A sum of squares for an Ising model with transverse fields on some sites on two tetrahedra that share a corner

Each site has a spin ½ with Pauli matrices X, Y, Z, and a string is a product of these. Enclose the lowest eigenvalue E₀ of
  (a) H = −Z₁Z₂ − Z₁Z₃ − Z₁Z₄ − Z₂Z₃ − Z₂Z₄ − Z₃Z₄ − Z₄Z₅ − Z₄Z₆ − Z₄Z₇ − Z₅Z₆ − Z₅Z₇ − Z₆Z₇ − 3X₃ − 2X₄ − 3X₇
  (b) H = −3Z₁Z₂ − 3Z₁Z₃ + 3Z₁Z₄ − 3Z₂Z₃ + 3Z₂Z₄ + 3Z₃Z₄ + 3Z₄Z₅ + 3Z₄Z₆ + 3Z₄Z₇ − 3Z₅Z₆ − 3Z₅Z₇ − 3Z₆Z₇ − X₄
  (c) H = 2Z₁Z₂ + 2Z₁Z₃ + 4Z₁Z₄ + 2Z₂Z₃ + 4Z₂Z₄ + 4Z₃Z₄ + 4Z₄Z₅ + 4Z₄Z₆ + 4Z₄Z₇ + 2Z₅Z₆ + 2Z₅Z₇ + 2Z₆Z₇ − X₁ − X₄ − X₇

Bounds are rounded outwards (lower ones down, upper ones up). Unless stated otherwise, percentages come from the rounded numbers as printed.

(a) Giving each term its own lowest eigenvalue, E₀ ≥ −20. The aim is to write the energy as a constant plus squares A†A, whose means cannot be negative. H is unchanged by the site permutations (1 5 2 6)(3 7) and (1 2). Average the ground state over the group that these generate, and write ≃ between operators that then have equal means. Then H ≃ −2Z₁Z₂ − 4Z₁Z₃ − 4Z₁Z₄ − 2Z₃Z₄ − 6X₃ − 2X₄. In A†A, two strings with real coefficients leave a cross term only if they commute, and a relative factor i reverses that. Take
  A₁ = 5 − 5Z₄Z₆ − 2X₄
    A₁² = 54 − 50Z₄Z₆ − 20X₄ ≃ 54 − 50Z₁Z₄ − 20X₄
  A₂ = Z₄ + 2Z₆ − 4Z₇ + 3iY₇
    A₂†A₂ = 30 + 4Z₄Z₆ − 8Z₄Z₇ − 16Z₆Z₇ − 24X₇ ≃ 30 + 4Z₁Z₄ − 8Z₃Z₄ − 16Z₁Z₃ − 24X₃
Let W = 2A₁² + 5A₂†A₂, and compare it with the energy term by term:
operator | coefficient in W | in 20H
Z₁Z₂ | 0 | −40
Z₁Z₃ | 5·(−16) = −80 | −80
Z₁Z₄ | 2·(−50) + 5·4 = −80 | −80
Z₃Z₄ | 5·(−8) = −40 | −40
X₃ | 5·(−24) = −120 | −120
X₄ | 2·(−20) = −40 | −40
1 | 2·54 + 5·30 = 258 | 0
So 20H ≃ W − 258 − 40Z₁Z₂. As ⟨W⟩ ≥ 0 and no string's mean exceeds 1 in size, E₀ ≥ (−258 − 40)/20 = −149/10 = −14.9.

For an upper bound, take these blocks side by side (unnormalized, with Z = 1 on ↑):
  |↓↑↓⟩ + 5|↓↓↓⟩ on sites 1, 4 and 6, with ⟨Z₁⟩ = ⟨Z₆⟩ = −1, ⟨X₄⟩ = 5/13, ⟨Z₄⟩ = −12/13, ⟨Z₁Z₄⟩ = ⟨Z₄Z₆⟩ = 12/13
  2|↓↑⟩ + 5|↓↓⟩ on sites 2 and 3, with ⟨Z₂⟩ = −1, ⟨X₃⟩ = 20/29, ⟨Z₃⟩ = −21/29, ⟨Z₂Z₃⟩ = 21/29
  2|↓↑⟩ + 5|↓↓⟩ on sites 5 and 7, with ⟨Z₅⟩ = −1, ⟨X₇⟩ = 20/29, ⟨Z₇⟩ = −21/29, ⟨Z₅Z₇⟩ = 21/29
A term's mean is the product of its parts' means in the blocks. This gives ⟨H⟩ = −(−1)·(−1) − (−1)·(−21/29) − 12/13 − 21/29 − (−1)·(−12/13) − (−21/29)·(−12/13) − (−12/13)·(−1) − 12/13 − (−12/13)·(−21/29) − (−1)·(−1) − 21/29 − (−1)·(−21/29) − 3·(20/29) − 2·(5/13) − 3·(20/29) = −5592/377 ≤ −14.8328.

Hence −14.9 ≤ E₀ ≤ −14.8328, a gap of 0.45% of the trial energy's depth below the spectrum's mean (at 0). Numerically (uncertified) E₀ ≈ −14.8507, so the lower bound has 73% of the slack. Of the unrounded lower bound's slack in the ground state, in shares rounded to add up, the squares in turn hold 42%, 58%, and the leftover terms 0%.

(b) Term by term, E₀ ≥ −37. H is unchanged by the site permutations (1 5 2 6 3 7) and (1 2). Average the ground state over the group that these generate, and write ≃ between operators that then have equal means. Then H ≃ −18Z₁Z₂ + 18Z₁Z₄ − X₄. Take
  A₁ = 8 + 8Z₄Z₅ − iY₄Z₅
    A₁†A₁ = 129 + 128Z₄Z₅ − 16X₄ ≃ 129 + 128Z₁Z₄ − 16X₄
Let W = A₁†A₁:
operator | in W | in 16H
Z₁Z₂ | 0 | −288
Z₁Z₄ | 128 | 288
X₄ | −16 | −16
1 | 129 | 0
So 16H ≃ W − 129 − 288Z₁Z₂ + 160Z₁Z₄. Thus E₀ ≥ (−129 − 288 − 160)/16 = −577/16 = −36.0625.

For an upper bound, take the uniform mixture with Z₁Z₂ = Z₁Z₃ = Z₅Z₆ = 1, Z₂Z₄ = Z₄Z₅ = Z₄Z₇ = −1. Only products of the fixed strings have nonzero means, so ⟨Z₁Z₄⟩ = ⟨Z₃Z₄⟩ = ⟨Z₄Z₆⟩ = −1, ⟨Z₂Z₃⟩ = ⟨Z₅Z₇⟩ = ⟨Z₆Z₇⟩ = 1, ⟨X₄⟩ = 0. This gives ⟨H⟩ = −3 − 3 + 3·(−1) − 3 + 3·(−1) + 3·(−1) + 3·(−1) + 3·(−1) + 3·(−1) − 3 − 3 − 3 = −36.

Hence −36.0625 ≤ E₀ ≤ −36, a gap of 0.17% of the trial energy's depth below the spectrum's mean (at 0). Numerically E₀ ≈ −36.0278, so the lower bound has 56% of the slack.

(c) Term by term, E₀ ≥ −39. H is unchanged by the site permutations (1 7)(2 5 3 6) and (2 3). Average the ground state over the group that these generate, and write ≃ between operators that then have equal means. Then H ≃ 8Z₁Z₂ + 8Z₁Z₄ + 4Z₂Z₃ + 16Z₂Z₄ − 2X₁ − X₄. Take
  A₁ = 4 + 4Z₄Z₅ + 5Z₄Z₆ + 4Z₅Z₆ − iY₄Z₆
    A₁†A₁ = 74 + 72Z₄Z₅ + 72Z₄Z₆ + 72Z₅Z₆ − 8X₄Z₅Z₆ − 10X₄ ≃ 74 + 144Z₂Z₄ + 72Z₂Z₃ − 8Z₂Z₃X₄ − 10X₄
  A₂ = 11 + 8Z₄Z₆ + 8Z₄Z₇ + 7Z₆Z₇ − 2X₇ + iY₄Z₅ − iY₄Z₆ + iZ₅Y₇ + iZ₆Y₇
    A₂†A₂ = 306 + 288Z₄Z₆ + 288Z₄Z₇ + 286Z₆Z₇ − 30X₇ − 16Z₄Z₆X₇ + 16X₄Z₅Z₆ − 16X₄ + 16X₄Z₅Z₇ − 16X₄Z₆Z₇ + 16Z₄Z₅X₇ + 14Z₅Z₆X₇ + 4Z₅Z₇ ≃ 306 + 288Z₂Z₄ + 288Z₁Z₄ + 290Z₁Z₂ − 30X₁ + 16Z₂Z₃X₄ − 16X₄ + 14X₁Z₂Z₃
Let W = 2A₁†A₁ + A₂†A₂:
operator | in W | in 36H
Z₁Z₂ | 290 | 288
Z₁Z₄ | 288 | 288
Z₂Z₃ | 2·72 = 144 | 144
Z₂Z₄ | 2·144 + 288 = 576 | 576
X₁ | −30 | −72
X₄ | 2·(−10) − 16 = −36 | −36
Z₂Z₃X₄ | 2·(−8) + 16 = 0 | 0
X₁Z₂Z₃ | 14 | 0
1 | 2·74 + 306 = 454 | 0
So 36H ≃ W − 454 − 2Z₁Z₂ − 42X₁ − 14X₁Z₂Z₃. Thus E₀ ≥ (−454 − 2 − 42 − 14)/36 = −128/9 ≥ −14.2223.

For an upper bound, take these blocks side by side:
  |↑⟩ + |↓⟩ on site 1, with ⟨X₁⟩ = 1, ⟨Z₁⟩ = 0
  |↓↓↑⟩ on sites 2, 3 and 4, with ⟨Z₂⟩ = ⟨Z₃⟩ = ⟨Z₂Z₄⟩ = ⟨Z₃Z₄⟩ = −1, ⟨X₄⟩ = 0, ⟨Z₄⟩ = ⟨Z₂Z₃⟩ = 1
  |↓↓↑⟩ + |↓↓↓⟩ on sites 5, 6 and 7, with ⟨Z₅⟩ = ⟨Z₆⟩ = −1, ⟨X₇⟩ = ⟨Z₅Z₆⟩ = 1, ⟨Z₇⟩ = ⟨Z₅Z₇⟩ = ⟨Z₆Z₇⟩ = 0
This gives ⟨H⟩ = 2 + 4·(−1) + 4·(−1) + 4·(−1) + 4·(−1) + 2 − 1 − 1 = −14.

Hence −14.2223 ≤ E₀ ≤ −14, a gap of 1.6% of the trial energy's depth below the spectrum's mean (at 0). Numerically E₀ ≈ −14.0360, so the lower bound has 84% of the slack. The squares hold 34%, 36%, and the leftover terms 30%.